Klein–Gordon levels of a spinless particle in the Deutsch potential, from both sides

In the continuum in three dimensions (ħ = c = 1, unit mass), (E − V)²ψ = (1 − ∇²)ψ with V = −0.4(1 − e^(−4r))/r. Bound the lowest positive E for ℓ = 0, ℓ = 1 and ℓ = 2. Errors are relative to the binding energy 1 − E.

Bounds are rounded outwards (lower ones down, upper ones up). Errors come from the printed numbers.

In each sector, and for any φ(r), completing a square gives 1 − ∇² ≥ M = 1 + φ′ + (2ℓ + 2)φ/r − φ². A solution needs (E − V)² ≥ M somewhere, and V ≤ 0, so E ≥ inf L with L = V + √M. From above, a trial energy E < 1 is at or above the level once ⟨(E − V)²⟩ ≥ 1 + ⟨p²⟩ in some state, so any reduced radial function u gives E ≤ ⟨V⟩ + √(1 + ⟨p²⟩ − ⟨V²⟩ + ⟨V⟩²). From a simple start, and with coefficients from convex optimization, each step adds the term that does best and can be rounded and proved in interval arithmetic, with near ties going to the shorter formula. A few of the others, picked by rank, are compared with it, using unrounded and uncertified optima. The tables give L at a few radii, the lower bound's error, and the time to round and prove it. Errors are measured from the middle of a validated node count's interval.

Take ℓ = 0. As V ≥ −0.4/r, N = ½ + √(0.25 − 0.16) ≈ 0.800000 gives E ≥ N/√(N² + 0.16) ≥ 0.8944 (23%).
1. With φ = 0.44, M = 0.88/r + 0.8064 and L ≥ 0.8979, tightest at r = ∞.
2. Adding r/(1 + r²) removes 85% of the error. That gain would be 92% as large with r/√(25 + r²) and 71% with r/(0.5 + r). With φ = 0.41 + 0.09r/(1 + r²), M = 0.82/r + 0.8319 + 0.27/(1 + r²) − 0.0738r/(1 + r²) − 0.1881r²/(1 + r²)² and L ≥ 0.9119, tightest at r ≈ 1.6 and ∞.
3. Adding r/(0.01 + r²) removes 67% of the error. That gain would be 99% as large with r/√(0.25 + r²) and 16% with e^(−0.1r). With φ = 0.4066 + 0.12r/(1 + r²) − 0.036r/(0.01 + r²), M = 0.8132/r + 0.83467644 − 0.108/(0.01 + r²) + 0.0292752r/(0.01 + r²) + 0.36/(1 + r²) − 0.097584r/(1 + r²) + 0.070704r²/(0.01 + r²)² + 0.00864r²/((1 + r²)(0.01 + r²)) − 0.2544r²/(1 + r²)² and L ≥ 0.91354, tightest at r ≈ 0.56, 2.8 and ∞.
4. Adding e^(−2r) removes 46% of the error. That gain would be 91% as large with r/(0.25 + r²) and 18% with r e^(−0.1r). With φ = 0.40587 + 0.134r/(1 + r²) − 0.053r/(0.01 + r²) + 0.056e^(−2r), φ′ + 2φ/r = 0.81174/r + 0.134(3 + r²)/(1 + r²)² − 5.3(3 + 100r²)/(1 + 100r²)² + 0.112(1/r − 1)e^(−2r) and L ≥ 0.91391, tightest at r ≈ 2.2 and ∞.
A node count gives 0.9143454 < E < 0.9143455.
step | L(0.4) | L(1.4) | L(3) | L(5.4) | L(10) | error | time
1 | 0.9358 | 0.9132 | 0.9153 | 0.9105 | 0.9057 | 19% | 30 ms
2 | 0.9531 | 0.9119 | 0.9122 | 0.9126 | 0.9126 | 2.9% | 80 ms
3 | 0.91834 | 0.91479 | 0.91358 | 0.91386 | 0.91396 | 0.94% | 0.2 s
4 | 0.91852 | 0.91423 | 0.91400 | 0.91426 | 0.91432 | 0.51% | 0.3 s
u = r e^(−0.42r) has ⟨p²⟩ = 0.1764, ⟨V⟩ = −11928/73205 ≈ −0.1629397 and ⟨V²⟩ = 28224/668525 ≈ 0.0422183, so the root is about 1.0773723 and E ≤ 0.914433 (0.10%). u = r e^(−0.429√(r² + 0.09)) has ⟨p²⟩ ≈ 0.1797385, ⟨V⟩ ≈ −0.1646045 and ⟨V²⟩ ≈ 0.0426338, so the root is about 1.0789807 and E ≤ 0.914377 (0.037%). The Schrödinger level, near 0.92384 with its rest mass, is too high by about 11%.

Take ℓ = 1. As V ≥ −0.4/r, N = ½ + √(2.25 − 0.16) ≈ 1.945683 gives E ≥ N/√(N² + 0.16) ≥ 0.9795148 (0.027%).
1. With φ = 0.233, M = 0.932/r + 0.945711 and L ≥ 0.9723, tightest at r ≈ 0.71 and ∞.
2. Adding r/(0.25 + r²) removes 99.9% of the error. That gain would be 99.6% as large with 1/(0.5 + r). With φ = 0.20134 + 0.05444r/(0.25 + r²), M = 0.80536/r + 0.9594622044 + 0.2722/(0.25 + r²) − 0.0219218992r/(0.25 + r²) − 0.1118437136r²/(0.25 + r²)² and L ≥ 0.9795164, tightest at r ≈ 10.
3. Adding e^(−2r) removes 35% of the error. That gain would be 74% as large with r/√(100 + r²). With φ = 0.20135 + 0.05418r/(0.25 + r²) − 0.02e^(−2r), M = 0.8054/r + 0.9594581775 + 0.2709/(0.25 + r²) − 0.021818286r/(0.25 + r²) − 0.1112954724r²/(0.25 + r²)² − 0.08e^(−2r)/r + 0.048054e^(−2r) + 0.0021672r e^(−2r)/(0.25 + r²) − 0.0004e^(−4r) and L ≥ 0.9795178, tightest at r ≈ 10.
A node count gives 0.979520380 < E < 0.979520381.
step | L(3) | L(6.6) | L(11) | L(18) | L(30) | error | time
1 | 0.9876 | 0.9819 | 0.9787 | 0.9765 | 0.9750 | 35% | 30 ms
2 | 0.9795324 | 0.9795183 | 0.9795165 | 0.9795174 | 0.9795187 | 0.019% | 0.1 s
3 | 0.9795391 | 0.9795186 | 0.9795178 | 0.9795182 | 0.9795187 | 0.013% | 0.2 s
u = r² e^(−0.21r) has ⟨p²⟩ = 0.0441, ⟨V⟩ ≈ −0.04199658 and ⟨V²⟩ ≈ 0.00234826, so the root is about 1.02152604 and E ≤ 0.9795295 (0.045%). u = r^1.96 e^(−0.203r) has ⟨p²⟩ ≈ 0.042914041, ⟨V⟩ ≈ −0.041424957 and ⟨V²⟩ ≈ 0.002300077, so the root is about 1.020945636 and E ≤ 0.97952068 (0.0015%).

Take ℓ = 2. As V ≥ −0.4/r, N = ½ + √(6.25 − 0.16) ≈ 2.96779254 gives E ≥ N/√(N² + 0.16) ≥ 0.9910390376 (0.000019%).
1. With φ = 0.158, M = 0.948/r + 0.975036 and L ≥ 0.98743, tightest at r = ∞.
2. Adding r/(1 + r) removes 99.6% of the error. That gain would be 99.9% as large with r/(1 + r²). With φ = 0.185 − 0.052r/(1 + r), M = 1.11/r + 0.965775 − 0.364/(1 + r) + 0.01924r/(1 + r) + 0.052r/(1 + r)² − 0.002704r²/(1 + r)² and L ≥ 0.991023, tightest at r ≈ 22.
3. Adding r/√(1 + r²) removes 99.7% of the error. That gain would be 93% as large with e^(−0.5r). With φ = 0.223 − 0.03242r/(1 + r) − 0.0570109r/√(1 + r²), φ′ + 6φ/r = 1.338/r − 0.03242(7 + 6r)/(1 + r)² − 0.0570109(7 + 6r²)/(1 + r²)^(3/2) and L ≥ 0.991038992, tightest at r ≈ 27.
A node count gives 0.9910390392 < E < 0.9910390394.
step | L(9) | L(16) | L(25) | L(36) | L(50) | error | time
1 | 0.99496 | 0.99200 | 0.99046 | 0.98957 | 0.98899 | 40% | 30 ms
2 | 0.991178 | 0.991036 | 0.991024 | 0.991036 | 0.991050 | 0.18% | 80 ms
3 | 0.991039054 | 0.991039021 | 0.991038994 | 0.991039007 | 0.991039057 | 0.00053% | 0.2 s
u = r³ e^(−0.14r) has ⟨p²⟩ = 0.0196, ⟨V⟩ ≈ −0.0186667 and ⟨V²⟩ ≈ 0.0004181, so the root is about 1.0097180 and E ≤ 0.991052 (0.14%). u = r^2.96 e^(−0.133r) has ⟨p²⟩ ≈ 0.0181709679, ⟨V⟩ ≈ −0.0179729717 and ⟨V²⟩ ≈ 0.0003886829, so the root is about 1.0090120479 and E ≤ 0.991039077 (0.00042%).

Without the node counts, the best bounds above put the steps from one of these levels to the next between 0.06514 and 0.06562, and between 0.0115183 and 0.0115213.